Building the Kantorovich potential of three electrons on 8 sites of a Lieb lattice

A finite lattice model has three electrons, at most two per site. The sites are A (1,0), B (0,1), C (1,1), D (2,1), E (3,1), F (1,2), G (3,2), H (1,3):

    A
  B C D E
    F   G
    H

The Coulomb pair energy 120/r is rounded to w = 120, 85, 60, 54, 42, 40, 38 at squared distances r² = 1, 2, 4, 5, 8, 9, 10. A pair on one site has w = 180. The mean occupations are ρ = A 0.35, B 1.2, C 0.45, D 0.2, E 0.15, F 0.3, G 0.15, H 0.2. A plan is a mixture of configurations (lists of occupied sites) with these means, and V is the least mean repulsion of any plan. No quantum state with these occupations has less.

The pair energies are
    A   B   C   D   E   F   G   H
A 180  85 120  85  54  60  42  40
B     180 120  60  40  85  38  54
C         180 120  60 120  54  60
D             180 120  85  85  54
E                 180  54 120  42
F                     180  60 120
G                         180  54
H                             180

Given any potential u on the sites, call a configuration's repulsion minus its sum of u its net energy. If c is the lowest of the 112 net energies, averaging gives V ≥ c + Σ u_i ρ_i. Start from the Hartree potential Σ_j w_ij ρ_j, rounded: u = A 276, B 360, C 356, D 259, E 188, F 289, G 175, H 203. The lowest is ABF, with c = 230 − 276 − 360 − 289 = −695, so V ≥ −695 + 922.35 = 227.35.

If every lowest configuration has at most k electrons in a set S, but ρ(S) > k, raising u on S by δ gains δ(ρ(S) − k), until a fuller configuration ties. Each step scans many sets for an S with a large gain. It lists the configurations that are lowest, then one that ties with them soonest and its present net energy.
1. S = BCDG has ρ = 2 but gets 1 from ABF. BBD has 3 there, at 300 − 360 − 360 − 259 = −679, so δ = 16/2 = 8. Now u = (276, 368, 364, 267, 188, 289, 183, 203), c = −703, V ≥ 235.35.
2. S = ABEGH has ρ = 2.05 but gets 2 from ABF, BBD, BCG. ABH has 3 there, at 179 − 276 − 368 − 203 = −668, so δ = 35. Now u = (311, 403, 364, 267, 223, 289, 218, 238), c = −773, V ≥ 237.1.
3. S = BCEFH has ρ = 2.3 but gets 2 from ABF, ABH, BBD, BCG. BCH has 3 there, at 234 − 403 − 364 − 238 = −771, so δ = 2. Now u = (311, 405, 366, 267, 225, 291, 218, 240), c = −777, V ≥ 237.7.
4. S = E has ρ = 0.15 but gets none from ABF, ABH, BBD, BCG, BCH. BCE has 1 there, at 220 − 405 − 366 − 225 = −776, so δ = 1. Now u = (311, 405, 366, 267, 226, 291, 218, 240), c = −777, V ≥ 237.85.

The lowest configurations can now be mixed into ρ, and such a plan attains the bound:
probability | configuration | repulsion | sum of u
0.3 | ABF | 85 + 60 + 85 = 230 | 1007
0.2 | BBD | 180 + 60 + 60 = 300 | 1077
0.15 | BCE | 120 + 40 + 60 = 220 | 997
0.15 | BCG | 120 + 38 + 54 = 212 | 989
0.15 | BCH | 120 + 54 + 60 = 234 | 1011
0.05 | ABH | 85 + 40 + 54 = 179 | 956
Hence V = 0.3·230 + 0.2·300 + 0.15·220 + 0.15·212 + 0.15·234 + 0.05·179 = 237.85, which is 223.26 below the mean field, ½Σ_ij w_ij ρ_i ρ_j ≈ 461.11. Relative to that 223.26, the gap was 4.7% initially, 1.1% after step 1, 0.34% after step 2 and 0.067% after step 3.

Since c doesn't depend on ρ, the same u is a tangent bound for every other density:
charge moved | tangent bound | exact | an optimal plan
0.05 from H to B | 237.85 + 0.05·165 = 246.1 | 246.4 | 0.3 ABF + 0.2 BBD + 0.15 BCE + 0.15 BCG + 0.15 BCH + 0.05 ABB
0.1 from H to A | 237.85 + 0.1·71 = 244.95 | 246.95 | 0.3 ABF + 0.2 BBD + 0.15 BCE + 0.15 BCG + 0.1 ABC + 0.05 ABH + 0.05 BCH
0.25 from A to C | 237.85 + 0.25·55 = 251.6 | 259.6 | 0.2 BBD + 0.2 BCF + 0.2 BCH + 0.15 BCE + 0.15 BCG + 0.1 ABF
0.3 from F to A | 237.85 + 0.3·20 = 243.85 | 251.05 | 0.3 ABC + 0.2 ABH + 0.2 BBD + 0.15 ABG + 0.15 BCE